Sharing the kinetic energy among the terms of a Coulomb-plus-square-root potential for strangeonium

In the continuum in three dimensions, H = −2∇² + V(r), in GeV and GeV⁻¹, for two quarks of mass 0.5, with V(r) = −0.35/r + 0.7√r. Bound the lowest level E for ℓ = 0, ℓ = 1 and ℓ = 3 by splitting H into two one-term problems. Errors, in brackets, are relative to the kinetic energy.

Bounds are rounded outwards (lower ones down, upper ones up), and the scaled levels ε are rounded down. Errors come from the printed numbers.

Give each term a share x of T = −2∇². The lowest level of a sum is at least the sum of the lowest levels, which by scaling are 0.06125ε/x for −0.35/r and 2·0.35^(4/5) x^(1/5) ε for 0.7√r. Each ε is the level for coefficients of unit size. It depends on λ, where the centrifugal term is (λ² − ¼)/r². For −1/r, ε = −1/(1 + 2λ)². Validated node counts bound ε from below in the other cases. The best shares make ⟨T⟩ equal in the pieces' own ground states. Next, λ²/r² can have its own shares y, so that a piece's kinetic part is proportional to x(−d²/dr² − 1/(4r²)) + yλ²/r², and its own λ is λ√(y/x). The best y make the pieces agree on ⟨1/r²⟩ too. Moments are uncertified, as is a piece's slack, which is its energy in the true state minus its lowest level. Errors are measured from the middle of the true level's interval.

For ℓ = 0, λ = 0.5, and the true level has 1.4426857 < E < 1.4426858, ⟨T⟩ ≈ 0.377 and ⟨1/r²⟩ ≈ 0.303. With ε = −0.25 and 1.83339, equal shares give −0.0306 + 1.3783, or E ≥ 1.347 (25%), and ⟨T⟩ ≈ 0.0612 and 0.551. Shares 0.201 and 0.799 give −0.07618 + 1.51373, or E ≥ 1.4375 (1.4%), with ⟨T⟩ ≈ 0.379 and 0.379, and ⟨1/r²⟩ ≈ 0.379 and 0.288. With both kinds of share:
term | x | y | own λ | ε | level | ⟨1/r²⟩ | share of slack
−0.35/r | 0.13 | 0.295 | 0.75320 | −0.159185 | −0.07500 | 0.306 | 85%
0.7√r | 0.87 | 0.705 | 0.45010 | 1.80523 | 1.51608 | 0.306 | 15%
This sums to E ≥ 1.4410 (0.45%), so y removes 67% of the error. The radial function exp(−½(r/b)²) has ⟨H⟩ ≈ 3/b² − 0.394933/b + 0.725936√b. At b = 2.83 that is 0.3746 − 0.1396 + 1.2212, so E ≤ 1.457 (3.8%). The radial function exp(−½(r/b)^1.5) has ⟨H⟩ ≈ 1.692647/b² − 0.312543/b + 0.8334475√b. At b = 2.12 that is 0.3766125 − 0.1474259 + 1.2135179, so E ≤ 1.442705 (0.0051%).

For ℓ = 1, λ = 1.5, and the true level has 1.908760 < E < 1.908761, ⟨T⟩ ≈ 0.429 and ⟨1/r²⟩ ≈ 0.0629. With ε = −0.0625 and 2.30049, equal shares give −0.0077 + 1.7294, or E ≥ 1.721 (44%), and ⟨T⟩ ≈ 0.0153 and 0.692. Shares 0.0943 and 0.9057 give −0.04060 + 1.94761, or E ≥ 1.9070 (0.41%), with ⟨T⟩ ≈ 0.430 and 0.430, and ⟨1/r²⟩ ≈ 0.0717 and 0.0622. With both kinds of share:
term | x | y | own λ | ε | level | ⟨1/r²⟩
−0.35/r | 0.048 | 0.116 | 2.3318 | −0.0311747 | −0.039780 | 0.0628
0.7√r | 0.952 | 0.884 | 1.4454 | 2.27855 | 1.948365 | 0.0629
This sums to E ≥ 1.90858 (0.042%), so y removes 90% of the error. The radial function r exp(−½(r/b)^1.5) has ⟨H⟩ ≈ 2.429667/b² − 0.189551/b + 1.010936√b. At b = 2.38 that is 0.428936 − 0.079643 + 1.559596, so E ≤ 1.90889 (0.030%).

For ℓ = 3, λ = 3.5, and the true level has 2.5072568 < E < 2.5072569, ⟨T⟩ ≈ 0.528 and ⟨1/r²⟩ ≈ 0.0176. With ε = −0.015625 and 2.95445, equal shares give −0.0019 + 2.2210, or E ≥ 2.219 (55%), and ⟨T⟩ ≈ 0.00383 and 0.888. Shares 0.0426 and 0.9574 give −0.022466 + 2.529180, or E ≥ 2.50671 (0.10%), with ⟨T⟩ ≈ 0.527 and 0.528, and ⟨1/r²⟩ ≈ 0.0188 and 0.0176. With both kinds of share:
term | x | y | own λ | ε | level | ⟨1/r²⟩
−0.35/r | 0.019 | 0.0473 | 5.5223 | −0.00689306 | −0.0222210 | 0.0176
0.7√r | 0.981 | 0.9527 | 3.4491 | 2.94041 | 2.5294501 | 0.0176
This sums to E ≥ 2.507229 (0.0053%), so y removes 95% of the error. The radial function r³ exp(−½(r/b)^1.6) has ⟨H⟩ ≈ 4.5991484/b² − 0.131006/b + 1.17797245√b. At b = 2.95 that is 0.5284859 − 0.0444088 + 2.0232341, so E ≤ 2.507312 (0.010%).